The 3dπ level of FBe¹²⁺ at R = 1.5 bohr

An electron in ℝ³ has H = −½Δ − 9/r_A − 4/r_B in atomic units, with A and B fixed 1.5 apart. In ξ = (r_A+r_B)/1.5 and η = (r_B−r_A)/1.5, 3dπ has axial angular momentum m = 1, no node in ξ and one node in η. We enclose the 3dπ eigenvalue E.

Bounds are rounded outwards (lower ones down, upper ones up). Gaps and percentages come from the printed numbers, unless stated otherwise.

At R = 0 the level is the 3d state of charge 13, at −169/18. 2pπ and 3dπ never cross, so at large R they end at −81/8 (n = 2 on A) and −9/2 (n = 3 on A), 3dπ with parabolic numbers n₁ = 0, n₂ = 1.

With E = −(8/9)p², 2r_Ar_B(H−E) splits into
X = −∂(ξ²−1)∂ + 1/(ξ²−1) + p²(ξ²−1) − 19.5ξ on ξ > 1 and Y = −∂(1−η²)∂ + 1/(1−η²) + p²(1−η²) − 7.5η on |η| < 1.
Let α be X's lowest eigenvalue, and β Y's second. Both grow with p, and they cancel at the p of 3dπ. So any p and λ with α ≥ λ ≥ −β prove E ≥ −(8/9)p², and the reverse inequalities prove the reverse.

For a lower bound take p = 3 and λ = −12.5, and put ν = 19.5/2p = 13/4 and x = 6(ξ−1). Expand in Laguerre functions, f = √x e^(−x/2) Σ cₖLₖ⁽¹⁾(x), whose squared norms go as the binomials C(k+1,1). X is the diagonal 12(k+1) − ν(ν−1) − 19.5, plus D†D with D = x d/dx + x/2 − 9/4, minus 3/(x+12). D†D is a sum of squares that link neighbouring k. The last term is −1/4 plus more squares, since f²x/(x+12) is the minimum of (f−d)² + xd²/12 over a second series d with coefficients dₖ. Dropping the squares that reach k ≥ 2 can only lower X + 12.5. It leaves a diagonal tail ≥ 21.4 and this form, exact in the proof and rounded here:
−2.563c₀² + 18.88c₁² + (1.75c₀ + 2c₁)² + 0.25(c₀ − d₀)² + 0.5(c₁ − d₁)² + 0.04167(d₀ − d₁)².
Gaussian elimination, here and below on the exact form, gives the pivots 0.292 (d₀), 0.536 (c₀), 0.533 (d₁), 0.375 (c₁). Each negative one counts an eigenvalue under λ, and with no negative pivot, α ≥ −12.5.

On series Σ (2l+1)uₗPₗ⁽¹⁾(η) of associated Legendre functions, Y − 12.5 has the form Σ C(l+1,2)[(2l+1)(l²+l−20)uₗ² + 7.5(l+2)(uₗ−uₗ₊₁)² + 9(l+2)(l+3)(uₗ−uₗ₊₂)²/(2l+3)]. Dropping the squares that reach l ≥ 8 leaves a tail ≥ 52 and this symmetric 7×7 band matrix:
l | diagonal | to l+1 | to l+2 | pivot
1 | −9.9 | −22.5 | −21.6 | −9.90
2 | −20.36 | −90 | −77.14 | 30.8
3 | 180.6 | −225 | −180 | 173
4 | 1096 | −450 | −343.6 | 284
5 | 3649 | −787.5 | −581.5 | 1261
6 | 8397 | −1260 | – | 5567
7 | 16962 | – | – | 15928
With one negative pivot, β ≥ 12.5 and E ≥ −(8/9)(3)² ≥ −8.00.

For an upper bound keep every square, but set the coefficients with k ≥ 2 or l ≥ 8 to zero, which can only raise α and β. At p = 2.98, λ = −12.5 and ν = 975/298, X + 12.5 gives
−2.763c₀² + 18.31c₁² + (1.772c₀ + 2c₁)² + 2(0.7718c₁)² + 0.25(c₀ − d₀)² + 0.5(c₁ − d₁)² + 0.04195(d₀ − d₁)² + 0.1258d₁²,
which is about −0.64 at (d₀, c₀, d₁, c₁) = (3, 5, 0, −1), so α < −12.5. Y − 12.5 gives Σ C(l+1,2)[(2l+1)(l²+l−20)uₗ² + 7.5(l+2)(uₗ−uₗ₊₁)² + 8.8804(l+2)(l+3)(uₗ−uₗ₊₂)²/(2l+3)]:
l | diagonal | to l+1 | to l+2 | pivot
1 | −10.19 | −22.5 | −21.31 | −10.2
2 | −21.38 | −90 | −76.12 | 28.3
3 | 177.9 | −225 | −177.6 | 157
4 | 1090 | −450 | −339.1 | 150
5 | 3639 | −787.5 | −573.8 | −1214
6 | 9288 | −1260 | – | 14430
7 | 20160 | – | – | 20431
With 2 negative pivots, β < 12.5 and E < −7.89.

Keeping N Laguerre and L Legendre terms, and tuning p, gives these bounds on E. The spreads are the distances between the two bounds on α, and on β, at the true p.
N | L | α spread | β spread | lower | upper | gap/(−E) | time
0 | 0 | – | – | −28.2 | none | – | 5 ms
2 | 3 | 0.02 | 3 | −9.91 | −7.68 | 28% | 7 ms
2 | 5 | 0.02 | 0.4 | −8.15 | −7.95 | 2.5% | 7 ms
2 | 7 | 0.02 | 0.002 | −7.978 | −7.964 | 0.18% | 6 ms
3 | 7 | 1×10⁻⁵ | 0.002 | −7.9684 | −7.9673 | 0.014% | 7 ms
3 | 9 | 1×10⁻⁵ | 4×10⁻⁶ | −7.9673729 | −7.9673655 | 9.3×10⁻⁵% | 7 ms
4 | 11 | 1×10⁻⁷ | 3×10⁻⁹ | −7.967366947 | −7.967366899 | 6.0×10⁻⁷% | 7 ms
The first row, with no squares, solves 4p + 9.75/p − 95.0625/p² = 21.25. With long cuts but one whole group of squares omitted, the bound is −14.7 without p²(1−η²) (85% too low), −14.1 without 7.5(1−η) (77% too low), −8.99 without D†D (13% too low) and −7.988 without the differences of the dₖ (0.26% too low).

Uncertified, the eigenfunctions of X and Y for 3dπ have ⟨ξ⟩ = 1.444, ⟨ξ²⟩ = 2.177, ⟨η⟩ = −0.077 and ⟨η²⟩ = 0.275. So ⟨1/r_A⟩ = (4/3)(1.444 − 0.077)/(2.177 − 0.275) = 0.958, ⟨1/r_B⟩ = (4/3)(1.444 + 0.077)/(2.177 − 0.275) = 1.07. Their unrounded values give ⟨−½Δ⟩ = 4.92 and, by the virial theorem, dE/dR = 2.0.

Going through the united atom's n = 3 shell, cuts that reach a gap of 0.01% before rounding give:
level | ξ, η nodes | p | N | L | E
3sσ | 2, 0 | 2.6 | 4 | 7 | [−6.1126, −6.1120]
3pσ | 1, 1 | 2.8 | 4 | 8 | [−7.0298, −7.0295]
3pπ | 1, 0 | 2.7 | 3 | 7 | [−6.4207, −6.4203]
3dσ | 0, 2 | 3.8 | 3 | 9 | [−13.078, −13.076]
3dπ | 0, 1 | 3.0 | 3 | 8 | [−7.9675, −7.9673]
3dδ | 0, 0 | 2.8 | 3 | 6 | [−6.8648, −6.8643]
This proves 3dσ < 3dπ < 3pσ < 3dδ < 3pπ < 3sσ.